Charge transfer with five strictly correlated electrons on 9 sites of a square lattice

A finite lattice model has five electrons, at most one per site. The sites are A (1,0), B (1,1), C (0,2), D (1,2), E (2,2), F (0,3), G (2,3), H (0,4), J (1,4):

    A
    B
  C D E
  F   G
  H J

The softened Coulomb pair energy 120/√(r² + 2) is rounded to w = 69, 60, 49, 45, 38, 36, 35, 28, 28 at squared distances r² = 1, 2, 4, 5, 8, 9, 10, 16, 17. For 0 ≤ x ≤ 0.7 the mean occupations are ρ = A 0.6, B 0.3, C 1 − x, D 0.5, E 0.5, F 0.7, G 1 − x, H 0.1 + x, J 0.3 + x. A plan is a mixture of configurations (lists of occupied sites) with these means, and V(x) is the least mean repulsion of any plan.

The pair energies are
   B  C  D  E  F  G  H  J
A 69 45 49 45 35 35 28 28
B    60 69 60 45 45 35 36
C       69 49 69 45 49 45
D          69 60 60 45 49
E             45 69 38 45
F                49 69 60
G                   45 60
H                      69

Lower bounds. For a potential u on the sites, let c be the least of repulsion minus summed u over the 126 configurations. Averaging over a plan gives V(x) ≥ c + Σ u_i ρ_i(x), a line of slope u_H + u_J − u_C − u_G. Each u below is optimal at the stated x, and a configuration that attains c is in brackets.
1. At x = 0, u = (0, 50, 79, 98, 68, 77, 70, 31, 46) has c = 516 − 324 = 192 (ACDFG) and Σuρ = 317.8 − 72x, so V ≥ 509.8 − 72x.
2. At x = 0.7, u = (0, 40, 72, 86, 56, 93, 64, 71, 81) has c = 441 − 280 = 161 (ACEHJ) and Σuρ = 315.5 + 16x, so V ≥ 476.5 + 16x.
3. Lines 1 and 2 cross at x ≈ 0.38, where u = (0, 47, 70, 88, 66, 75, 67, 48, 58) has c = 470 − 273 = 197 (ACDGH) and Σuρ = 302.8 − 31x, so V ≥ 499.8 − 31x.
4. Lines 1 and 3 cross at x ≈ 0.24, where u = (0, 48, 72, 91, 68, 76, 68, 37, 48) has c = 470 − 268 = 202 (ACDGH) and Σuρ = 305.2 − 55x, so V ≥ 507.2 − 55x.
5. Lines 2 and 3 cross at x ≈ 0.50, where u = (0, 45, 70, 86, 66, 86, 69, 61, 71) has c = 466 − 293 = 173 (ACEFJ) and Σuρ = 316.1 − 7x, so V ≥ 489.1 − 7x.
6. Lines 1 and 4 cross at x ≈ 0.15, where u = (0, 48, 75, 94, 68, 75, 68, 33, 48) has c = 470 − 270 = 200 (ACDGH) and Σuρ = 308.6 − 62x, so V ≥ 508.6 − 62x.
7. Lines 3 and 4 cross at x ≈ 0.31, where u = (0, 47, 72, 90, 68, 77, 69, 48, 58) has c = 470 − 279 = 191 (ACDGH) and Σuρ = 310.2 − 35x, so V ≥ 501.2 − 35x.
8. Lines 3 and 5 cross at x ≈ 0.45, where u = (0, 45, 70, 86, 66, 77, 69, 52, 62) has c = 466 − 275 = 191 (ACEFJ) and Σuρ = 306.2 − 25x, so V ≥ 497.2 − 25x.
9. Lines 2 and 5 cross at x ≈ 0.55, where u = (0, 45, 70, 86, 51, 86, 54, 61, 71) has c = 476 − 288 = 188 (ACDHJ) and Σuρ = 293.6 + 8x, so V ≥ 481.6 + 8x.
10. Lines 1 and 6 cross at x = 0.12, where u = (0, 50, 77, 96, 68, 75, 68, 31, 46) has c = 470 − 272 = 198 (ACDGH) and Σuρ = 311.4 − 68x, so V ≥ 509.4 − 68x.
11. Lines 2 and 9 cross at x ≈ 0.64, where u = (0, 43, 72, 86, 53, 90, 58, 65, 75) has c = 466 − 290 = 176 (ACEFJ) and Σuρ = 304.4 + 10x, so V ≥ 480.4 + 10x.

Upper bounds. At both ends, and wherever the highest line changes, a plan attains it:
x = 0: 0.2 ACDFG + 0.2 ACDGJ + 0.2 ACEFG + 0.2 BCEFG + 0.1 BCFGJ + 0.1 CDEGH costs 0.2·516 + 0.2·485 + 0.2·486 + 0.2·536 + 0.1·514 + 0.1·538 = 509.8.
Lines 1 and 10, x = 0.4/4 = 0.1: 0.3 ACEFG + 0.2 ACDGH + 0.1 ACDGJ + 0.1 BCEFG + 0.1 BCFGJ + 0.1 BDFGJ + 0.1 CDEFJ costs 0.3·486 + 0.2·470 + 0.1·485 + 0.1·536 + 0.1·514 + 0.1·533 + 0.1·560 = 502.6.
Lines 10 and 6, x = 0.8/6 = 2/15: 1/3 ACEFG + 0.2 ACDGH + 2/15 BDFGJ + 0.1 BCFGJ + 1/15 ACDGJ + 1/15 BCEFJ + 1/15 CDEFJ + 1/30 CDEGH costs (1/3)·486 + 0.2·470 + (2/15)·533 + 0.1·514 + (1/15)·485 + (1/15)·514 + (1/15)·560 + (1/30)·538 = 1501/3.
Lines 6 and 4, x = 1.4/7 = 0.2: 0.3 BCFGJ + 0.2 ACDGH + 0.2 ACEFG + 0.2 ADEFJ + 0.1 CDEGH costs 0.3·514 + 0.2·470 + 0.2·486 + 0.2·485 + 0.1·538 = 496.2.
Lines 4 and 7, x = 6/20 = 0.3: 0.3 ACEFJ + 0.2 ADFGJ + 0.1 ACDGH + 0.1 BCEGH + 0.1 BCFGJ + 0.1 BDFGH + 0.1 CDEGH costs 0.3·466 + 0.2·485 + 0.1·470 + 0.1·495 + 0.1·514 + 0.1·522 + 0.1·538 = 490.7.
Lines 7 and 3, x = 1.4/4 = 0.35: 0.25 ACEFJ + 0.2 ADFGJ + 0.15 BCEGH + 0.1 ADFGH + 0.1 BCFGJ + 0.1 CDEHJ + 0.05 ACDGH + 0.05 BDFGH costs 0.25·466 + 0.2·485 + 0.15·495 + 0.1·475 + 0.1·514 + 0.1·527 + 0.05·470 + 0.05·522 = 488.95.
Lines 3 and 8, x = 2.6/6 = 13/30: 0.2 ADFGH + 0.2 ADFGJ + 1/6 ACEFJ + 1/6 BCEHJ + 0.1 BCFGJ + 0.1 CDEHJ + 1/30 ACEGH + 1/30 BEFGH costs 0.2·475 + 0.2·485 + (1/6)·466 + (1/6)·486 + 0.1·514 + 0.1·527 + (1/30)·448 + (1/30)·500 = 14591/30.
Lines 8 and 5, x = 8.1/18 = 0.45: 0.2 ACEFJ + 0.2 ADFGH + 0.2 ADFGJ + 0.15 BCEHJ + 0.1 CDEHJ + 0.05 BCFGJ + 0.05 BCGHJ + 0.05 BEFGH costs 0.2·466 + 0.2·475 + 0.2·485 + 0.15·486 + 0.1·527 + 0.05·514 + 0.05·489 + 0.05·500 = 485.95.
Lines 5 and 9, x = 7.5/15 = 0.5: 0.2 ACEFJ + 0.2 ADFGH + 0.2 ADFGJ + 0.1 BCEHJ + 0.1 BCGHJ + 0.1 BEFHJ + 0.1 CDEHJ costs 0.2·466 + 0.2·475 + 0.2·485 + 0.1·486 + 0.1·489 + 0.1·502 + 0.1·527 = 485.6.
Lines 9 and 11, x = 1.2/2 = 0.6: 0.2 ADFGJ + 0.2 BEFHJ + 0.1 ACEFJ + 0.1 ACEHJ + 0.1 ADFGH + 0.1 ADFHJ + 0.1 BCGHJ + 0.1 CDEHJ costs 0.2·485 + 0.2·502 + 0.1·466 + 0.1·441 + 0.1·475 + 0.1·492 + 0.1·489 + 0.1·527 = 486.4.
Lines 11 and 2, x = 3.9/6 = 0.65: 0.25 BEFHJ + 0.2 ADFGJ + 0.15 ACEHJ + 0.15 ADFHJ + 0.1 CDEHJ + 0.05 ACFGJ + 0.05 ADFGH + 0.05 BCGHJ costs 0.25·502 + 0.2·485 + 0.15·441 + 0.15·492 + 0.1·527 + 0.05·471 + 0.05·475 + 0.05·489 = 486.9.
x = 0.7: 0.2 ADFGJ + 0.2 ADFHJ + 0.2 BEFHJ + 0.1 ACEHJ + 0.1 AEFHJ + 0.1 BCGHJ + 0.1 CDEHJ costs 0.2·485 + 0.2·492 + 0.2·502 + 0.1·441 + 0.1·462 + 0.1·489 + 0.1·527 = 487.7.
Mixing neighbouring plans attains it in between, so V is exact throughout. Its greatest sag below its end-to-end chord is 9.8, and relative to that the largest gap was 56% with 2 lines, 16% with 3, 12% with 4, 7.3% with 5 to 8, 0.82% with 9 and 0.77% with 10.

At a kink two potentials are optimal, so their difference stops a combination of counts n from fluctuating:
x | slope | in every optimal plan
0.1 | −72 → −68 | n(CDFG) = 3
2/15 | −68 → −62 | n(HJ) − n(BCD) = −1
0.2 | −62 → −55 | 4n(H) + n(F) − 3n(CD) = −2, and also n(FH) = 1
0.3 | −55 → −35 | 11n(H) + 10n(J) + n(FG) − n(BD) = 11, and also n(HJ) = 1
0.35 | −35 → −31 | n(ABHJ) = 2
13/30 | −31 → −25 | 2n(HJ) + n(FG) − n(BD) = 3
0.45 | −25 → −7 | n(FHJ) = 2
0.5 | −7 → 8 | n(EG) = 1
0.6 | 8 → 10 | 3n(B) + 2n(AD) + n(CE) = 4
0.65 | 10 → 16 | 2n(GHJ) + n(EF) − n(B) = 5
For any bias b between −55 and −35, V(x) − bx is least at x = 0.3.